Weighted cluster bounds for the infinite-U Hubbard model on the sodalite net at n = 2/3

Spin-½ electrons move on an infinite three-dimensional lattice with sites A, B, C, D, E and F in each cell, and the operators c are projected so that no site is doubly occupied. Each cell's bonds, with the far end's cell offset in brackets, are A–B, A–C, B–D, C–E, D–F, E–F, A–E(1,0,0), B–F(1,0,0), C–B(0,1,0), E–D(0,1,0), D–A(0,0,1), F–C(0,0,1). Each site has four bonds.

  H = −Σ_bonds t T_ij,

with T_ij = Σ_σ (c†_iσ c_jσ + h.c.) and n_i = n_i↑ + n_i↓. Here t = 1. There are n = 2/3 electrons per site, or 4 per cell, and e is the ground-state energy per site. How well do clusters of 2 to 10 sites bound e from below?

Bounds are rounded outwards (lower ones down, upper ones up). Unless stated otherwise, gaps and percentages come from the printed numbers.

Single bonds. First write H as a sum of two-site operators h.
  12 per cell: h = −T_12. With N = 0 to 2 electrons the lowest levels are 0, −1 and 0.
A bond holds N = 4/3 on average, and the cheapest mixture has N = 1 and 2, with weights 2/3 and 1/3, so e ≥ 2 × [2/3 × (−1) + 1/3 × (0)] ≥ −1.3334.

Upper bounds come from trial states. Uncorrelated sites, filled at random, have energy 0. A Fermi sea with one fixed spin direction on each site (a net spin of 0.33 per site) gives e ≤ −0.7673. Separate rods holding 7/9 of the bonds, in matrix-product states of bond dimension 50, give e ≤ −0.6910. A gap is the distance from a lower bound to −0.7673, relative to the energy 0.7673 gained over the uncorrelated sites.

Anderson's clusters. Averaging a ground state over the lattice's symmetries keeps its energy and gives equivalent terms equal means. All sites are equivalent. So if a cluster operator h has the same total coefficient, for each type of term, as one cell of H − μ Σ n_i, then 6e − 4μ = ⟨h⟩, which is at least the lowest level λ of h over all sectors of particle number and Sᶻ. Each bound has its own best μ, and a cluster's means refer to a mixture of the lowest states of h with the right density. The table gives the lower bound on e when each total is shared equally, and when the shares are optimized. Sites are named by position, so B100 is site B of cell (1,0,0).
row | sites | shape | bonds | largest sector | equal weights | optimized | gap | seconds
(a) | A000 B000 E100 | path | 2 | 6 | −1.4143 | −1.3334 | 74% | <0.1
(b) | A000 B000 E100 F100 | 4-ring | 4 | 12 | −1.1381 | −1.1381 | 48% | <0.1
(c) | A000 B000 C000 E100 | star | 3 | 12 | −1.2143 | −1.1451 | 49% | <0.1
(d) | A000 B000 C000 E100 F100 | 4-ring, one dangling site | 5 | 30 | −1.1284 | −1.0688 | 39% | <0.1
(e) | A000 C100 E100 F100 D110 | star | 4 | 30 | −1.0787 | −1.0172 | 33% | <0.1
(f) | A000 B000 C000 D000 E000 F000 | 6-ring | 6 | 90 | −1.1548 | −1.1548 | 51% | <0.1
(g) | A000 B000 C100 E100 F100 D110 | 4-ring, two dangling sites | 6 | 90 | −1.1472 | −1.0172 | 33% | 0.2
(h) | A000 B000 C100 E100 F100 B110 D110 | two 4-rings | 8 | 210 | −1.0503 | −0.9872 | 29% | 0.2
(i) | A000 B000 C000 C100 E100 F100 D110 | 4-ring, three dangling sites | 7 | 210 | −1.0957 | −0.9953 | 30% | 0.5
(j) | A000 B000 C000 D000 E000 F000 A001 C001 | 4-ring, 6-ring | 9 | 560 | −1.0530 | −1.0139 | 32% | 0.8
(k) | A000 B000 C100 D100 E100 F100 C101 D110 | 4-ring, four dangling sites | 8 | 560 | −1.0728 | −0.9698 | 26% | 0.5
(l) | A010 B010 E100 B110 D110 E110 F110 A111 C111 | two 4-rings, two dangling sites | 10 | 1680 | −1.0754 | −0.9594 | 25% | 2
(m) | A000 B000 C000 C100 D100 E100 F100 C101 D110 | 4-ring, five dangling sites | 9 | 1680 | −1.0911 | −0.9666 | 26% | 2
(n) | A010 B010 C100 E100 B110 D110 E110 F110 A111 C111 | three 4-rings | 12 | 4200 | −1.0163 | −0.9515 | 24% | 3
(o) | A001 F100 A101 C101 E101 F101 A111 B111 D111 F211 | 4-ring, six dangling sites | 10 | 4200 | −1.0643 | −0.9466 | 23% | 4
With equal weights (f), (g), (i), (j), (k), (l), (m) and (o) each lose to some smaller cluster. Optimized, (h) with 7 sites beats every equal-weight row. At equal size, optimized (e) beats (d), (k) beats (j) and (o) beats (n) despite having fewer bonds.

Number the sites as listed, from 1. Row (c) has bonds 12 13 14. Its optimized weights, at μ = 1.53, round to
  h = −12(T_12 + T_13 + T_14)/3 − 6.14 n_1 − 3.04(n_2 + n_3 + n_4)/3.
With 0, 1, 2, … electrons the lowest levels are about 0.00, −10.96, −12.991, −12.991, −9.18. The proved minimum gives e ≥ [−12.9907 + 1.53 × 4]/6 ≥ −1.1452. A separate certificate, not shown, has less rounded coefficients, and its own minimum over all particle numbers gives −1.1451.

Row (e) has bonds 13 23 34 35. Its optimized weights, at μ = 1.32, round to
  h = −12(T_13 + T_23 + T_34 + T_35)/4 − 2.68(n_1 + n_2 + n_4 + n_5)/4 − 5.24 n_3.
The levels are about 0.00, −9.38, −11.32, −11.382, −11.385, −7.92. The proved minimum gives e ≥ [−11.3854 + 1.32 × 4]/6 ≥ −1.0176. A separate certificate with less rounded coefficients gives −1.0172.

Row (g) has bonds 12 14 25 34 45 46. Its optimized weights, at μ = 1.32, round to
  h = −0.02(T_12 + T_25)/2 − 6(T_14 + T_45)/2 − 5.98(T_34 + T_46)/2 − 1.36(n_1 + n_5)/2 − 0.01 n_2 − 1.33(n_3 + n_6)/2 − 5.22 n_4.
The levels are about 0.00, −9.35, −11.30, −11.367, −11.383, −11.381, −7.92. The proved minimum gives e ≥ [−11.3832 + 1.32 × 4]/6 = −1.0172.

Row (l) has bonds 12 16 27 35 45 57 58 67 79 89. In its certificate, at μ = 1.52, h is the sum over rows of the coefficient times the average of the operators.
operators | equal share | mean at equal shares (uncertified) | optimized coefficient, rounded
T_ij, total −12:
  T_12, T_16 | 1/5 | 0.68 | −0.82
  T_27, T_67 | 1/5 | 0.47 | −3.13
  T_35, T_45 | 1/5 | 0.47 | −1.6
  T_57 | 1/10 | 0.44 | −2.76
  T_58 | 1/10 | 0.57 | −1.35
  T_79 | 1/10 | 0.59 | −1.67
  T_89 | 1/10 | 0.53 | −0.67
n_i, total −9.12:
  n_1 | 1/9 | 0.53 | −0.46
  n_2, n_6 | 2/9 | 0.64 | −1.4
  n_3, n_4 | 2/9 | 0.88 | −0.09
  n_5 | 1/9 | 0.54 | −2.26
  n_7 | 1/9 | 0.55 | −3.31
  n_8 | 1/9 | 0.68 | −0.79
  n_9 | 1/9 | 0.67 | −0.81
The levels are about 0.00, −6.65, −9.48, −10.72, −11.57, −11.823, −11.837, −11.801, −11.29, −9.12. The proved minimum gives e ≥ [−11.8373 + 1.52 × 4]/6 ≥ −0.9596. A separate certificate with less rounded coefficients gives −0.9594. Equal weights let ⟨n_3⟩ exceed ⟨n_1⟩ by 0.35, and the optimum brings both to about 0.67.

Reweighting (l) gains 0.1160, or 38% of its gap at equal weights. By the unrounded bounds of separate runs, reweighting only n_i gives 56% of that gain and only T_ij gives 37%.

Result: −0.9466 ≤ e ≤ −0.7673, a gap of 23%. The lower bound comes from row (o), by a separate certificate that is not shown.